A ±J spin glass on the triangular lattice, repeating every 16 sites

The infinite triangular lattice consists of the integer points (x, y), with metric R² = x² + xy + y². Spins σ = ±1 have H = −Σ J σσ′, with bonds on the pairs at R² = 1. The couplings have periods (4,0) and (0,4). Counting x from 0 along each row, the rows y = 0 to 3 of a cell are abcd, efgh, ijkl, mnop. Two letters name a bond, which may cross into the next cell. Unless listed, J = 1.

Sample 1: J = −1 on an, bc, bf, co, dg, dh, dp, el, gj, hk, ij, il, jk, jm, op.
Sample 2: J = −1 on bc, be, cf, cg, co, dh, el, fg, fj, gk, ip, jn, kl, kn, ko, lo, lp, mn, no.
Sample 3: J = −1 on bf, bo, dm, ei, el, gj, gk, il, jn, kl, kn, lp, no.
Sample 4: J = −1 on ae, bn, bo, cd, cf, cg, dh, el, gk, jn, kn, mn, mp.

Bound each sample's ground-state energy per cell, E₀, over all configurations of the infinite lattice.

Per cell, E = −S + 2W, where S is the sum of the strengths |J|, and W is that sum over the broken (positive) terms. A loop with a negative product of J is frustrated: it must break a bond. If such loops are weighted so that those through each term add to at most its strength, their total weight is at most W. Those tried here repeat no letter, and loops must close in the infinite lattice.

Sample 1 has S = 48. Its shortest candidates have 3 terms (abn, adh, amn, bef, cdg, cdp, dmp, ehl, fgj, fij, ghk, hkl, ilp, jkn, jmn, lop), and the best weights give W ≥ 10. Breaking ad, an, be, cd, dp, eh, fj, hk, jn, lp in every cell would pay for these, but gives aelh no break. Allowing up to 4, 5 terms (46, 90 candidates) gives 21/2, 11.
The certificate puts weight 1 on amn, adh, cdg, dmp, ehl, fgj, ghk, ilp, jkn, bcfe, abfie. So E₀ ≥ −48 + 2·11 = −26.
Setting σ = −1 only on b, j, k, l, n, o breaks ab, be, dg, dh, dp, fj, gk, hl, jk, lp, mn, so W = 11 and E₀ = −26. The shortest loops proved 91% of W. A ground state can break terms with spare strength only at zero density, and here these are bn, bo, co, cp, ij, im, jm, kl, ko, lo, no, op.

Sample 2 has S = 48. Its shortest candidates have 3 terms (abe, adh, amn, bef, bno, cdg, cfg, cop, dgh, ehl, eil, fij, ghk, gjk, hkl, imp, klo, kno), and the best weights give W ≥ 11. Breaking am, be, cg, co, dh, el, fi, gk, im, kl, no in every cell would pay for these, but gives admn no break. Allowing up to 4, 5 terms (48, 100 candidates) gives 12, 13.
The certificate puts weight 1 on bef, cfg, dgh, eil, fij, gjk, hkl, imp, kno, abnm, colp, admjn, bcdpo. So E₀ ≥ −48 + 2·13 = −22.
Setting σ = +1 only on c, d, j, k, m, p breaks ad, am, be, dg, el, fg, gj, hk, ij, im, lo, no, op, so W = 13 and E₀ = −22. The shortest loops proved 85% of W. Strength is spare on ae, ah, eh.

Sample 3 has S = 48. Its shortest candidates have 3 terms (adm, bcf, bco, bef, dmp, efi, ehl, eil, fgj, ghk, hkl, jmn, klo, lop), and the best weights give W ≥ 8. Breaking bc, dm, ef, el, fg, hk, jm, lo in every cell would pay for these, but gives cfjg no break. Allowing up to 4 terms (36 candidates) gives 9.
The certificate puts weight 1 on bef, bco, dmp; 1/2 on eil, ehl, ghk, hkl, klo, lop, amjn, cfjg, fgkj, fgji, ijnm, jknm. So E₀ ≥ −48 + 2·9 = −30.
Setting σ = −1 only on a, b, e, k, o, p, and reversing all spins with each step of (4,0) or (0,4), breaks bc, dm, ef, el, gj, hk, jk, jn, lo, so W = 9 and E₀ = −30. The shortest loops proved 89% of W.

Sample 4 has S = 48. Its shortest candidates have 3 terms (abe, abn, adh, aeh, amn, bcf, bco, cdp, dgh, dmp, ehl, eil, ghk, gjk, imp, kno), and the best weights give W ≥ 9. Breaking ae, an, bc, dh, dp, el, gk, im, kn in every cell would pay for these, but gives ijmp no break. Allowing up to 4, 5 terms (40, 84 candidates) gives 19/2, 11.
The certificate puts weight 1 on amn, abe, adh, bcf, ehl, ghk, bnko, cgdpo, cdmip, ijmpl, jklon. So E₀ ≥ −48 + 2·11 = −26.
Setting σ = +1 only on n breaks ae, an, bo, cd, cf, cg, dh, el, gk, mp, no, so W = 11 and E₀ = −26. The shortest loops proved 82% of W. Strength is spare on ef, ei, fg, fi, fj, gj.

All this took 0.3 s, with the cell's loops already listed.